Bound states of a network with six attractive vertices and four leads

The wires are AB, AD, EF, FH, GI of length 1; BC, BE, DH, EG, GH of length 2. Half-infinite leads start at B, D, E and F. A continuous ψ has the energy ∫ψ′² + Σαψ(vertex)², with α = −1 at A, D, E, G, H and I; α = 0 at B, C and F. Count the levels λ = −κ² below the continuum, and bound them.

Bounds on λ and κ are rounded outwards (lower ones down, upper ones up), and for the supersolution κ coth κℓ is rounded down and κ/sinh κℓ up. Percentages and factors come from the printed bounds, and are rounded up.

For given vertex values, named after the vertices, the least energy is approached with ψ linear on the wires and nearly constant on the leads:

A² + 2B² + C²/2 + D²/2 + E² + 2F² + G² + H² − 2AB − 2AD − BC − BE − DH − 2EF − EG − 2FH − GH − 2GI
= (1/2)(C − B)² + (A − B − D)² + (1/2)(B − 2D − E)² − (5/2)(D + 2E/5 + H/5)² + 2(F − E/2 − H/2)² + (2/5)(E − 5G/4 − 3H/4)² + (3/8)(H − 7G/3)² − (5/3)(G + 3I/5)² + (3/5)I².

With two negative squares, there are exactly two negative levels.

Cutting every wire at its midpoint lowers all levels, and forcing ψ = 0 at a vertex's neighbours raises the lowest. Either way, each attractive vertex is left at the centre of a star, whose κ solves one equation.

vertex | cut star | pinned star
A | κ[2 tanh(κ/2)] = 1, κ ≤ 1.044 | unbound: Σ1/ℓ = 2 ≥ 1
D | κ[1 + tanh(κ/2) + tanh(κ)] = 1, κ ≤ 0.562 | unbound: Σ1/ℓ = 3/2 ≥ 1
E | κ[1 + tanh(κ/2) + 2 tanh(κ)] = 1, κ ≤ 0.474 | unbound: Σ1/ℓ = 2 ≥ 1
G, H | κ[tanh(κ/2) + 2 tanh(κ)] = 1, κ ≤ 0.67 | unbound: Σ1/ℓ = 2 ≥ 1
I | κ[tanh(κ/2)] = 1, κ ≤ 1.544 | unbound: Σ1/ℓ = 1 ≥ 1

So λ₁ ≥ −2.39. No pinned star binds, though the network does.

For given vertex values, the least energy plus κ²∫ψ² is a quadratic form. Its matrix Q has the diagonal α + κ×(leads) + Σκ coth κℓ and the off-diagonals −κ/sinh κℓ. At κ = 1.01, (κ coth κℓ, κ/sinh κℓ) is (1.318, 0.849) for ℓ = 1; (1.046, 0.273) for ℓ = 2. Rounded down and applied to (2, 1, 1, 2, 3, 2, 19, 4, 51), Q gives

A: 1.636×2 − 0.849×(1 + 2) = 0.725
B: 4.420×1 − 0.849×2 − 0.273×(1 + 3) = 1.63
C: 1.046×1 − 0.273×1 = 0.773
D: 2.374×2 − 0.849×2 − 0.273×4 = 1.958
E: 3.420×3 − 0.273×(1 + 19) − 0.849×2 = 3.102
F: 3.646×2 − 0.849×(3 + 4) = 1.349
G: 2.410×19 − 0.273×(3 + 4) − 0.849×51 = 0.58
H: 2.410×4 − 0.273×(2 + 19) − 0.849×2 = 2.209
I: 0.318×51 − 0.849×19 = 0.087

Such a positive vector with no negative row (a supersolution) makes Q positive semidefinite, so λ₁ ≥ −1.0201. In general Q has one negative pivot for each level below −κ². Take the pivots from A to I.

At κ = 0.999 they are 1.62, 3.94, 1.02, 1.85, 3.36, 3.41, 2.36, 2.09, 0.00025, and at 0.998 the negative one is I's −0.00088, so −0.9981 ≤ λ₁ ≤ −0.9960.
At κ = 0.528 they are 1.18, 2.19, 0.594, 0.214, 1.75, 2.19, 1.31, −0.312, 0.035, and at 0.527 the negative ones are H's −0.34 and I's −0.015, so −0.2788 ≤ λ₂ ≤ −0.2777.

Against those upper bounds, κ² of the deepest cut stars overstates the binding energies by at most a factor of 2.4 and a factor of 4.0, and the supersolution, with κ set just above the numerical ground state's, overstates the first by at most 2.5%.

With R the inverse of the zero-energy form's matrix, changing one α by −1/Rᵥᵥ makes that form singular, and a level passes through zero.

vertex | α | Rᵥᵥ | the count becomes
A | −1 | 1 | 3 for α < −2
B | 0 | 2/3 | 3 for α < −3/2
C | 0 | 8/3 | 3 for α < −3/8 ≈ −0.375
D | −1 | 2/3 | 3 for α < −5/2
E | −1 | 4 | 3 for α < −5/4
F | 0 | 19/6 | 3 for α < −6/19 ≈ −0.316
G | −1 | 0 | 2 for every α
H | −1 | 8/3 | 3 for α < −11/8 ≈ −1.38
I | −1 | 5/3 | 3 for α < −8/5